Weighted clusters for the spin-1/2 Heisenberg model on the bilayer dice lattice, J = (1, 1, 1)

Spins 1/2 sit on the infinite bilayer dice lattice. Its 2D cell has six sites (A1, A2, B1 to B4), and B2(1,0) is B2 shifted by (1,0) cells. Each cell's 15 bonds form three symmetry classes:
class 1, J₁ = 1: A1–B2, A1–B2(1,0), A1–B2(0,1), A1–B3, A1–B3(−1,0), A1–B3(0,−1), A2–B1, A2–B1(1,0), A2–B1(0,1), A2–B4, A2–B4(−1,0), A2–B4(0,−1) (in a layer, making separate nets)
class 2, J₂ = 1: B1–B2, B3–B4 (rungs, making dimers)
class 3, J₃ = 1: A1–A2 (rungs, making dimers)
H = Σ J Sᵢ·Sⱼ counts each bond once, with ħ = 1. Bound the ground-state energy per site, e.

Bounds are rounded outwards (lower ones down, upper ones up). Unless stated otherwise, gaps and percentages come from the printed numbers.

Let c₁, c₂, c₃ be the means of ⟨S·S⟩ over each class. Then e = 2c₁ + (1/3)c₂ + (1/6)c₃. Adding angular momenta shows 3c₁ + c₂ ≥ −3/2 on a four-arm star (B1, A2, B2, A2(−1,0), A2(0,−1)) and 6c₁ + c₃ ≥ −9/4 on a seven-arm star (A1, A2, B2, B3, B2(1,0), B2(0,1), B3(−1,0), B3(0,−1)). Multiplying by 1/3 and 1/6 and summing gives e ≥ −0.8750.

Any state bounds e from above. These repeat a unit along the given cell vectors, perhaps with commuting or disjoint gates on top, so that interval arithmetic can evaluate them on the infinite lattice.
optimized unit | repeated by | e ≤
six unentangled spins | (1,0) (0,1) | −0.625 + 10⁻⁶
six spins with 15 commuting gates exp(−iθSᶻSᶻ), one a bond, in local axes | (1,0) (0,1) | −0.7542
one 16-site and one 2-site cluster | (1,1) (1,−2) | −0.7216
one 16-site and one 8-site cluster joined by five 4-site and one 3-site gate | (2,−2) (1,1) | −0.7606

For Anderson's cluster bound, spread one cell's total couplings, 12 for c₁, 2 for c₂ and 1 for c₃, over the matching terms in a cluster, to make an operator W. Averaged over its symmetry copies, ⟨W⟩ = 6e in the ground state, so e ≥ λ/6 for its lowest eigenvalue λ. The weights can be tuned, and other terms added with weights that cancel over equivalent places, since neither changes that average. These are six of 46 clusters tried with tuned weights, each the best trade-off of bound and simplicity in its size range, except IV, picked as a weaker contrast:
I, B1 with its four neighbours and one further site: B1, A2, B2, A2(−1,0), A2(0,−1), A1
II, A1 with six of its seven neighbours and one further site: A1, B2, B3(−1,0), B3(0,−1), B2(1,0), B2(0,1), A2, B1
III, A1 with its seven neighbours and three further sites: A1, B2, B3(−1,0), B3(0,−1), B3, B2(1,0), B2(0,1), A2, B1, B1(1,0), B1(0,1)
IV, a class-1 hexagon with six of its 19 neighbours: A1, B2, A1(−1,0), B2(−1,1), A1(−1,1), B2(0,1), A2, A2(−1,0), A2(−1,1), B1, B1(0,1), B1(−1,1)
V, A1 with its seven neighbours and five further sites: A1, B2, B3(−1,0), B3(0,−1), B3, B2(1,0), B2(0,1), A2, B1, B4(−1,0), B4(0,−1), B1(1,0), B1(0,1)
VI, A1 with its seven neighbours and eight further sites: A1, B2, B3(−1,0), B3(0,−1), B3, B2(1,0), B2(0,1), A2, B1, B4(−1,0), B4(0,−1), B4, B1(1,0), B1(0,1), A1(1,−1), A1(−1,1)

The table has certified lower bounds on e, with the number of free weights in brackets. The gap is from a row's best bound to the best trial state's energy, relative to that energy's magnitude, 0.7606.
cluster | sites | bonds by class | equal weights | tuned weights | added pair terms | added four-site terms | gap | seconds
I | 6 | 4+1+1 | −1.0475 | −0.9657 (2) | −0.9619 (5) | −0.9619 (10) | 26% | 0.1
II | 8 | 6+1+1 | −0.9269 | −0.8983 (3) | −0.8775 (9) | −0.8773 (40) | 15% | 0.3
III | 11 | 9+3+1 | −0.8792 | −0.8487 (2) | −0.8372 (6) | −0.8372 (52) | 10% | 0.8
IV | 12 | 12+3+3 | −0.9973 | none free | none free | none free | 31% | 0.1
V | 13 | 11+5+1 | −0.8490 | −0.8395 (8) | −0.8372 (36) | not run | 10% | 2
VI | 16 | 16+6+1 | −0.8714 | −0.8246 (5) | −0.8209 (23) | not run | 7.9% | 34
On VI, tuned weights close 42% of the gap from −0.8714 and added pair terms 3.3%. The 11 sites of III beat the 12 of IV by 0.1601.

Number the sites of VI from 1 to 16. Each row's terms share its weight evenly.
for | terms | equal weight | mean in a ground state of that W | tuned weight
c₁ | 1–2, 1–5 | 1.5 | −0.317 | 2.7
c₁ | 1–3, 1–4, 1–6, 1–7 | 3 | −0.286 | 5.7
c₁ | 3–16, 4–15, 6–15, 7–16 | 3 | −0.471 | 0.7
c₁ | 8–9, 8–12 | 1.5 | −0.303 | 0.9
c₁ | 8–10, 8–11, 8–13, 8–14 | 3 | −0.321 | 2
c₂ | 2–9, 5–12 | 2/3 | −0.492 | 0.5
c₂ | 3–10, 4–11, 6–13, 7–14 | 4/3 | −0.345 | 1.5
c₃ | 1–8 | 1 | −0.277 | 1
Equal weights let c₁ be −0.471 on 3–16 but −0.286 on the equivalent 1–3. Tuning gives these two terms the weights 0.18 and 1.4, and both means become −0.317 in a mixture of the tuned W's lowest states. For total Sᶻ = 0, 1, 2, 3, 4, W's lowest levels are −4.9477, −4.9477, −4.7614, −4.4858, −4.1240, and no other sector goes below the least of them. With these rounded weights, interval Cholesky factorization proves W ≥ −4.9478, so e ≥ −0.8247. The table's −0.8246 comes from a separate certificate, with the weights tuned to seven decimals.

That optimum still tells apart operators that the lattice makes equivalent. Added terms equalize the sets (a), (b) and (c) in turn, each the best of up to four tried, using eight of the 18 further free weights.
set | added terms | mean just before its turn | weight
(a) | S·S on 2–5 | 0.228 | 0.42
(a) | S·S on 3–6, 4–7 | 0.217 | −1.55
(a) | S·S on 9–12 | 0.228 | 0.45
(a) | S·S on 10–13, 11–14 | 0.223 | 0.68
(b) | S·S on 1–9, 1–12 | 0.223 | −0.26
(b) | S·S on 1–10, 1–11, 1–13, 1–14 | 0.228 | −0.24
(b) | S·S on 2–8, 5–8 | 0.232 | 1.12
(b) | S·S on 3–8, 4–8, 6–8, 7–8 | 0.224 | −1.34
(b) | S·S on 10–16, 11–15, 13–15, 14–16 | 0.231 | 0.72
(c) | S·S on 2–12, 5–9 | −0.234 | 0.25
(c) | S·S on 3–13, 4–14, 6–10, 7–11 | −0.249 | −0.25
The eight earlier weights are now 2.27, 5.14, 1.14, 1.32, 2.13, 0.25, 1.75, 1. With this rounding, W ≥ −4.9324, so e ≥ −0.8221, a gain of 0.0026. With unrounded weights, the three steps bring 39%, 43% and 18% of the gain. The table's −0.8209 comes from a separate certificate, with all 23 free weights tuned to seven decimals.

The best lower bound is the table's entry for VI with added pair terms, whose certificate isn't printed. So −0.8209 ≤ e ≤ −0.7606, which is 0.1356 to 0.1959 below the unentangled state's −0.625. Quantum Monte Carlo on 864 sites at temperature 1/40 gives an uncertified −0.7743 ± 0.0001, 77% of the way from the lower bound to the upper.
uncertified mean | optimum of cluster VI | best trial state | difference × coefficient in e
c₁ | −0.3157 | −0.2942 | 0.0430
c₂ | −0.4354 | −0.3774 | 0.0193
c₃ | −0.2654 | −0.2794 | −0.0023
The last column adds up to 0.0600, which differs from cluster VI's gap of 0.0603 owing to rounding.

Retuning cluster V, without added terms, at other values of J₃ gives these bounds, beside its uncertified means:
J₃ | e ≥ | c₁ | c₂ | c₃
0.25 | −0.8108 | −0.32 | −0.48 | −0.20
0.5 | −0.8196 | −0.32 | −0.48 | −0.22
0.75 | −0.8291 | −0.32 | −0.49 | −0.24
1.25 | −0.8506 | −0.32 | −0.49 | −0.28
1.5 | −0.8625 | −0.31 | −0.49 | −0.30
2 | −0.8888 | −0.31 | −0.50 | −0.33